Exactly solvable pieces for the spin-1/2 Heisenberg model on the staggered dimer square lattice, J = (−1, −1/2, 2/3)

Spins 1/2 sit on the infinite staggered dimer square lattice. Its 2D cell has two sites (A1, A2), and A2(−1,1) is A2 shifted by (−1,1) cells. Each cell's four bonds form three symmetry classes:
class 1, J₁ = −1: A1–A2 (making dimers)
class 2, J₂ = −1/2: A1–A2(−1,1) (making dimers)
class 3, J₃ = 2/3: A1–A2(−1,0), A1–A2(0,1) (making chains)
H = Σ J Sᵢ·Sⱼ counts each bond once, with ħ = 1. Bound the ground-state energy per site, e.

Decimal bounds are rounded outwards (lower ones down, upper ones up). Gaps and percentages come from the printed numbers.

Let cₖ be the mean of ⟨S·S⟩ over class k. The classes have 1/2, 1/2 and 1 bonds per site, so e = −(1/2)c₁ − (1/4)c₂ + (2/3)c₃. An operator inequality on a small piece, averaged over its symmetry copies, constrains c₁, c₂ and c₃ in any state. Minimizing e under such constraints gives a lower bound. A piece's sites are numbered as listed, and a sum of spins shares its letter with its quantum number.

Single bonds allow −3/4 ≤ c₁, c₂, c₃ ≤ 1/4, so e ≥ −11/16, with the optimum c = (1/4, 1/4, −3/4).

Stars.
(a) On the two-arm star {A1, A2(−1,0), A2(0,1)}, K = S₂+S₃ and T = S₁+K give S₁·K = (1/2)T(T+1) − (1/2)K(K+1) − 3/8, with minimum −1 at (K, T) = (1, 1/2) (next 0 at (0, 1/2), then 1/2 at (1, 3/2)). Its two bonds of class 3 give 2c₃ ≥ −1, which the last optimum's −3/2 violates.
By c₁ ≤ 1/4, c₂ ≤ 1/4 and (a), e = (1/2)(−c₁) + (1/4)(−c₂) + (1/3)(2c₃) ≥ −1/8 − 1/16 − 1/3 = −25/48, now at c = (1/4, 1/4, −1/2).

Complete multipartite pieces gain nothing, as c = (1/4, 1/4, −1/2) still satisfies the one inequality kept for these pieces: c₁ + c₂ + 2c₃ ≥ −2, from equal weights on the square {A1, A1(1,0), A2, A2(0,1)} (opposite corners first).

Trial states give upper bounds.
Put the whole cell up, reversing with each step along the first or second axis. Then 0 of 1, 0 of 1 and 2 of 2 bonds are antiparallel, so c = (1/4, 1/4, −1/4) and e ≤ −17/48 < −0.3541.
On each antiparallel bond, with i up and j down, now apply exp(−2iθ SˣᵢSʸⱼ), and write s = sin θ, u = cos θ. These gates commute, and a partner of spin S shortens a site's mean spin by u^(2S). Summing 2S over a site's partners gives m = 2. With g = uᵐ⁻¹, a gated bond's ⟨S·S⟩ is multiplied by gᵢgⱼ + s(gᵢ + gⱼ), and any other's by u^(2S) for each partner that its ends don't share:
  c₁ = (1/4)u⁴
  c₂ = (1/4)u⁴
  c₃ = −(1/4)u² − (1/2)su
At s = 0.28, c ≈ (0.2123, 0.2123, −0.3648) and e ≤ −0.4024.

Each row keeps the pieces above it, except in the last column. Gaps run from the exact fractions above to the −0.4024 of the gated state, relative to its magnitude.
pieces added | inequalities kept for these pieces (the strongest for each left side) | e ≥ | gap | e ≥ from these and single bonds
single bonds | 6 | −0.6875 | 71% | −0.6875
stars | 8 | −0.5209 | 29% | −0.5209
complete multipartite pieces | 1 | −0.5209 | 29% | −0.6875
Of the inequalities kept in all rows together, seven aren't printed above, as no bound in the table needs them.

So −0.5209 ≤ e ≤ −0.4024. The gated state leaves slack 0.0377 in c₁ ≤ 1/4, 0.0377 in c₂ ≤ 1/4 and 0.2704 in (a). Multiplied by 1/2, 1/4 and 1/3, that is 16%, 8% and 76% of the gap of 0.1185. With e ≤ −0.4024, single bonds and the lettered inequalities force c₁ ≥ 0.013; c₂ ≥ −0.224; −0.500 ≤ c₃ ≤ −0.322. Separable pairs have c₃ ≥ −1/4, so there are entangled bonds in class 3.